Building Bazley's bound for ¹Σ⁺, ³Σ⁺ and ³Π in Li₂⁴⁺ beside a charge −1 (line, R = 1.25 bohr)

Two electrons move in the continuum around fixed point charges: Li(1), Li(2) and X lie on a line in that order, with spacing R, where R = 1.25. In atomic units Ĥ = h₁ + h₂ + 1/r₁₂, with h = −∇²/2 − 3/r_Li(1) − 3/r_Li(2) + 1/r_X. Energies omit the Coulomb energy among the centres, −3/1.25 + 9/1.25 − 3/2.5 = 3.6. The point group is C∞v, of whose rotations about the z axis only multiples of 45° are used to sort the states. In each of the sectors ¹Σ⁺ (totally symmetric), ³Σ⁺ and ³Π (transforming like x), the levels are E₀ ≤ E₁ ≤ …, with each multiplet counted once. Which configurations carry the lower bound on E₀?

Bounds are rounded outwards (lower ones down, upper ones up). Gaps and percentages come from the printed numbers.

The states of h below −0.58 are counted by the eigenvalues above 1 of its Birman–Schwinger kernel. Expanding that in 1950 Sturmians, with a bound on the rest, shows that eigenvalue number 32 is at most 0.974, so there are only 31: 11×σ + 6×π + 3×δ + φ. Gaussian orbitals |i⟩ approximate those, and 2×π + 3×σ more, marked °, allow for correlation. Bounds on their residuals prove h ≥ Σ eᵢ|i⟩⟨i| − 0.58(1 − P), where P projects on all 38. These are the main ones used below, with their radius about the centre of |charge|, their mean inverse distance from each kind of centre (which shows where they sit) and their e:

orbital | √⟨r²⟩ | ⟨1/r_Li(1)⟩ | ⟨1/r_Li(2)⟩ | ⟨1/r_X⟩ | e
1σ | 0.857 | 2.24 | 1.55 | 0.52 | −6.836
2σ | 0.844 | 1.71 | 2.35 | 0.65 | −5.662
1π | 1.38 | 0.91 | 0.83 | 0.46 | −2.753
3σ | 2.00 | 0.85 | 0.57 | 0.37 | −2.235
4σ | 1.7 | 0.90 | 0.93 | 0.44 | −2.002
2π | 2.0 | 0.65 | 0.66 | 0.46 | −1.589
5σ | 2.1 | 0.65 | 0.73 | 0.67 | −1.533
3π | 3.0 | 0.47 | 0.42 | 0.33 | −1.267
6σ | 3.8 | 0.43 | 0.32 | 0.25 | −1.104
8σ | 4.3 | 0.33 | 0.36 | 0.34 | −0.834
6π | 5.3 | 0.28 | 0.25 | 0.22 | −0.728
10σ | 6.2 | 0.26 | 0.21 | 0.17 | −0.657
7π° | 2.1 | 0.88 | 1.33 | 0.55 | −0.340
12σ° | 2.1 | 1.42 | 1.28 | 0.60 | −0.227
8π° | 2.4 | 1.29 | 0.75 | 0.40 | −0.069
13σ° | 2.5 | 2.16 | 0.82 | 0.39 | 0.172
14σ° | 2.1 | 1.26 | 2.73 | 0.62 | 0.313

Without repulsion a configuration has its bare energy, the sum of its e. A state with an electron outside P is only known to lie above −6.836 − 0.58 = −7.416, a ceiling on every bound from these orbitals. Bazley's projection restores part of the repulsion: by Cauchy–Schwarz, 1/r₁₂ is at least the operator that is (Q r₁₂ Q)⁻¹ on a set Q of configurations and 0 elsewhere, so that replacement lowers every level. A bound is set either by an eigenvalue of the matrix inside Q or by something left outside. Q starts from the lowest configuration. Each later step adds the lowest one outside if that holds the bound down, and otherwise the one that gains most at that step. The first few give a certificate: with their bare energies D on a diagonal and a rounded matrix M ≥ Q r₁₂ Q, completing squares in D + M⁻¹ − x leaves as many negative ones as there are eigenvalues below x. That is done with the exact M⁻¹ and shown rounded, without terms under 0.0005, and rounding M and x can leave it a little below the table's row for the same configurations. The conclusions use each table's last row, and not these short certificates.

¹Σ⁺ has 14·15/2 (σ⊗σ) + 8·9/2 (π⊗π) + 3·4/2 (δ⊗δ) + 1·2/2 (φ⊗φ) = 148 configurations. From above, 256 correlated Gaussians give −12.3827, which leaves 1.2893 to recover from bare (1σ)².

added to Q | its bare energy | bound set by | E₀ ≥ | recovered
(1σ)² | −6.836 − 6.836 = −13.672 | Q's matrix | −12.601 | 83.1%
(2σ)² | −5.662 − 5.662 = −11.324 | Q's matrix | −12.545 | 87.4%
1σ 3σ | −6.836 − 2.235 = −9.071 | Q's matrix | −12.524 | 89.0%
1σ 13σ° | −6.836 + 0.172 = −6.664 | Q's matrix | −12.517 | 89.6%
1σ 6σ | −6.836 − 1.104 = −7.940 | Q's matrix | −12.509 | 90.2%
1σ 10σ | −6.836 − 0.657 = −7.493 | Q's matrix | −12.503 | 90.7%
1σ 14σ° | −6.836 + 0.313 = −6.523 | 1σ 2σ | −12.498 | 91.1%
all 148 |  | Q's matrix | −12.440 | 95.6%

For the first three, with x = −12.526:

rows of M | rows of M⁻¹, to four decimals | diagonal of D + M⁻¹ − x
0.934  −0.294  −0.191 | 1.2002  0.3340  0.1193 | 0.0542
−0.294  1.045  0.032 | 0.3340  1.0504  0.0165 | 2.2524
−0.191  0.032  1.832 | 0.1193  0.0165  0.5580 | 4.0130

The quadratic form is about 4.013(v₃ + 0.030v₁ + 0.004v₂)² + 2.252(v₂ + 0.148v₁)² + 0.0013v₁². Outside Q nothing is below 1σ 2σ at −12.498, so E₀ ≥ −12.526, against the table's −12.524.

³Σ⁺ has 14·13/2 (σ⊗σ) + 8·7/2 (π⊗π) + 3·2/2 (δ⊗δ) = 122 configurations. From above, 256 correlated Gaussians give −11.6776, which leaves 0.8204 to recover from bare 1σ 2σ.

added to Q | its bare energy | bound set by | E₀ ≥ | recovered
1σ 2σ | −6.836 − 5.662 = −12.498 | Q's matrix | −11.752 | 90.9%
2σ 4σ | −5.662 − 2.002 = −7.664 | Q's matrix | −11.743 | 92.0%
2σ 5σ | −5.662 − 1.533 = −7.195 | Q's matrix | −11.738 | 92.6%
2σ 3σ | −5.662 − 2.235 = −7.897 | Q's matrix | −11.732 | 93.4%
2σ 12σ° | −5.662 − 0.227 = −5.889 | Q's matrix | −11.726 | 94.1%
2σ 8σ | −5.662 − 0.834 = −6.496 | Q's matrix | −11.723 | 94.5%
1σ 5σ | −6.836 − 1.533 = −8.369 | Q's matrix | −11.720 | 94.8%
all 122 |  | Q's matrix | −11.693 | 98.1%

For the first three, with x = −11.739:

rows of M | rows of M⁻¹, to four decimals | diagonal of D + M⁻¹ − x
1.340  −0.177  −0.124 | 0.7625  0.0840  0.0550 | 0.0035
−0.177  1.776  −0.258 | 0.0840  0.5825  0.0761 | 4.6575
−0.124  −0.258  2.112 | 0.0550  0.0761  0.4860 | 5.0300

The quadratic form is about 5.030(v₃ + 0.011v₁ + 0.015v₂)² + 4.656(v₂ + 0.018v₁)² + 0.0014v₁². Outside Q nothing is below 1σ 3σ at −9.071, so E₀ ≥ −11.739, against the table's −11.738.

³Π has 14·8 (σ⊗π) + 8·3 (π⊗δ) + 3·1 (δ⊗φ) = 139 configurations. From above, 256 correlated Gaussians give −8.8217, which leaves 0.7673 to recover from bare 1σ 1π.

added to Q | its bare energy | bound set by | E₀ ≥ | recovered
1σ 1π | −6.836 − 2.753 = −9.589 | Q's matrix | −8.906 | 89.0%
1σ 3π | −6.836 − 1.267 = −8.103 | Q's matrix | −8.893 | 90.7%
1π 3σ | −2.753 − 2.235 = −4.988 | Q's matrix | −8.886 | 91.6%
2σ 2π | −5.662 − 1.589 = −7.251 | Q's matrix | −8.879 | 92.5%
1σ 8π° | −6.836 − 0.069 = −6.905 | Q's matrix | −8.872 | 93.4%
1σ 6π | −6.836 − 0.728 = −7.564 | Q's matrix | −8.866 | 94.2%
2σ 7π° | −5.662 − 0.340 = −6.002 | Q's matrix | −8.863 | 94.6%
all 139 |  | Q's matrix | −8.841 | 97.5%

For the first three, with x = −8.887:

rows of M | rows of M⁻¹, to four decimals | diagonal of D + M⁻¹ − x
1.463  −0.332  −0.200 | 0.7100  0.0807  0.0593 | 0.0080
−0.332  2.878  0.057 | 0.0807  0.3568  −0.0018 | 1.1408
−0.200  0.057  2.315 | 0.0593  −0.0018  0.4371 | 4.3361

The quadratic form is about 4.336(v₃ + 0.014v₁)² + 1.141(v₂ + 0.071v₁)² + 0.0014v₁². Outside Q nothing is below 1σ 2π at −8.425, so E₀ ≥ −8.887, against the table's −8.886.

Taking out of the full Q every configuration with an orbital of one symmetry lowers the bounds by:

orbitals | ¹Σ⁺ | ³Σ⁺ | ³Π
σ | 1.232 (to bare (1σ)²) | 0.805 (to bare 1σ 2σ) | 0.748 (to bare 1σ 1π)
π | 0.024 | 0.004 | 0.748 (to bare 1σ 1π)
δ | under 0.001 | under 0.001 | 0.004
φ | under 0.001 | unused | under 0.001

The full bounds took 29 s. In the vector that attains each (uncertified), the slack comes from the projected repulsion and from replacing h by e. Those two parts reach from the unrounded bound up to that vector's own true energy, and so need not add up to the gap to the Gaussians' upper bound. That gap is also given relative to the ionization energy (the ion's ground energy, from a separate trial function, less this level's upper bound: −6.833 + 12.382 = 5.549 for ¹Σ⁺, −6.833 + 11.677 = 4.844 for ³Σ⁺, −6.833 + 8.821 = 1.988 for ³Π).

sector | leading weights | true − projected repulsion | ⟨h₁ + h₂⟩ − bare | gap
¹Σ⁺ | (1σ)² 0.951, (2σ)² 0.029, 1σ 2σ 0.014 | 1.1788 − 1.1220 = 0.0568 | 0.0085 | 0.0573 (1.0%)
³Σ⁺ | 1σ 2σ 0.998, 2σ 4σ 0.00050 | 0.8037 − 0.7947 = 0.0090 | 0.0070 | 0.0154 (0.32%)
³Π | 1σ 1π 0.984, 1σ 3π 0.010, 2σ 2π 0.0017 | 0.7327 − 0.7173 = 0.0154 | 0.0079 | 0.0193 (0.97%)